¹⁰B in the p3/2–p1/2 shell model with a surface delta force, spin 2

¹⁰B is modelled as three protons and three neutrons outside an inert ⁴He core, in the finite basis of the orbits 0p3/2 and 0p1/2 at ε = 0 and 3 MeV. They interact only through the surface delta force −4πA δ(Ω₁₂), with all radial integrals set to 1 and A = 0.8 MeV for pairs of isospin 0 and 1.2 MeV for isospin 1. Bound E, the lowest of the 24 levels with spin I = 2.

After allowing for any numerical error, bounds are rounded outwards (lower ones down, upper ones up). Gaps come from the printed numbers, and each set of other percentages is rounded to sum to 100%, counting any unlisted rest.

Diagonal elements of the interaction V, in MeV:
p3/2–p3/2, J = 0…3: −2.40, −0.96, −0.48, −0.96
p3/2–p1/2, J = 1, 2: −1.60, −0.96 (T = 0) and 0, −0.96 (T = 1)
p1/2–p1/2, J = 0, 1: −1.20, −0.80
Between J = 0 pairs in p3/2, p1/2, V ≈ [−2.40, −1.70; −1.70, −1.20].

Average over all determinants of protons (p3/2)³, neutrons (p3/2)³. Pair counts times means of the unrounded V, isospin 0 then 1, are 5.625·(−0.960) + 9.375·(−0.800) for p3/2–p3/2. With Σε = 0, this centroid, taken without regard to spin, is −12.90.

H is the sum over 15 pairs of V + (ε₁ + ε₂)/5, whose lowest eigenvalues, with their (J, T), are at least −3.279 (0, 1), −2.045 (1, 0), −1.102 (2, 1) and −0.961 (3, 0). So E ≥ 15·(−3.279) ≥ −49.19. By Yang's bound one pair state holds at most 6·8/(2·12) = 2 pairs, so filling the multiplets gives E ≥ 6·(−3.279) + 6·(−2.045) + 3·(−1.102) ≥ −35.25.

Minimizing ⟨H⟩ over two-body density matrices that obey necessary conditions gives a lower bound. Coupled to good angular momentum, the matrix has 15 entries, with ⟨I²⟩ = 6 (which fixes the spin only on average). D, Q and G require ⟨O†O⟩ ≥ 0 for O = aa, a†a† and a†a, and T1 and T2 require ⟨O†O + OO†⟩ ≥ 0 for a†a†a† and a†a†a, in blocks labelled by the rank and isospin of O. Where a row's optimum clearly violates a block not yet imposed, one is named.
conditions | blocks, largest size | E ≥ | gap | violated eigenvalue | time
D | 6, 3 | −32.51 | 516% | G(1, 0): −1.0 | 20 ms
DQ | 12, 3 | −30.54 | 462% | G(1, 0): −2.0 | 20 ms
DG | 14, 4 | −17.21 | 91% | T2(3/2, 1/2): −0.16 | 30 ms
DQG | 20, 4 | −17.21 | 91% | T2(3/2, 1/2): −0.16 | 30 ms
+T1 | 27, 5 | −15.90 | 55% | T2(5/2, 1/2): −0.034 | 40 ms
+T2 | 36, 17 | −15.74 | 51% | – | 80 ms
From above, diagonalization (50 states, 30 ms) gives −13.92. So −15.74 ≤ E ≤ −13.92 MeV, with the lower bound from the +T2 row, whose own certificate isn't printed. Gaps to that upper bound are shares of 3.60 MeV, the depth of V's lowest eigenvalue.

In the trial state, the DQG certificate's squares make up its gap of 3.29 MeV (G 99%, D 1%, Q under 1%). Of its 8 G blocks, these matter most. Listed, from unrounded values, are the lowest eigenvalue at the DQ optimum, the MeV lost if the block is dropped, its squares' value in the trial state, and the main transitions in its leading square.
block | eigenvalue | loss | value | transitions
(1, 0) | −2.00 | 3.0 | 0.31 | 56% p1/2→p3/2, 33% p1/2→p1/2, 9% p3/2→p1/2
(0, 1) | −0.67 | 2.4 | 1.14 | 59% p3/2→p3/2, 41% p1/2→p1/2
(1, 1) | −0.73 | 0.93 | 1.24 | 52% p1/2→p3/2, 34% p3/2→p3/2, 8% p1/2→p1/2
(2, 0) | −1.08 | 0.40 | 0.29 | 79% p1/2→p3/2, 21% p3/2→p1/2
(3, 0) | −0.46 | 0.0088 | 0.26 | 100% p3/2→p3/2

The orbits' occupations (uncertified), and the number of pairs in the fullest J = 0 isotriplet:
optimum | p3/2 | p1/2 | pairs
DQ | 4.00 | 2.00 | 9.00
DQG | 5.36 | 0.64 | 2.75
+T1 | 5.53 | 0.47 | 2.04
+T2 | 5.60 | 0.40 | 2.07
diagonalization | 5.50 | 0.50 | 1.60

With ⟨H⟩ ≤ −13.91 (just above the upper bound) added, the last rung proves that the lowest state has, on average, 4.56 to 6.00 nucleons in p3/2 and 0.00 to 1.44 in p1/2.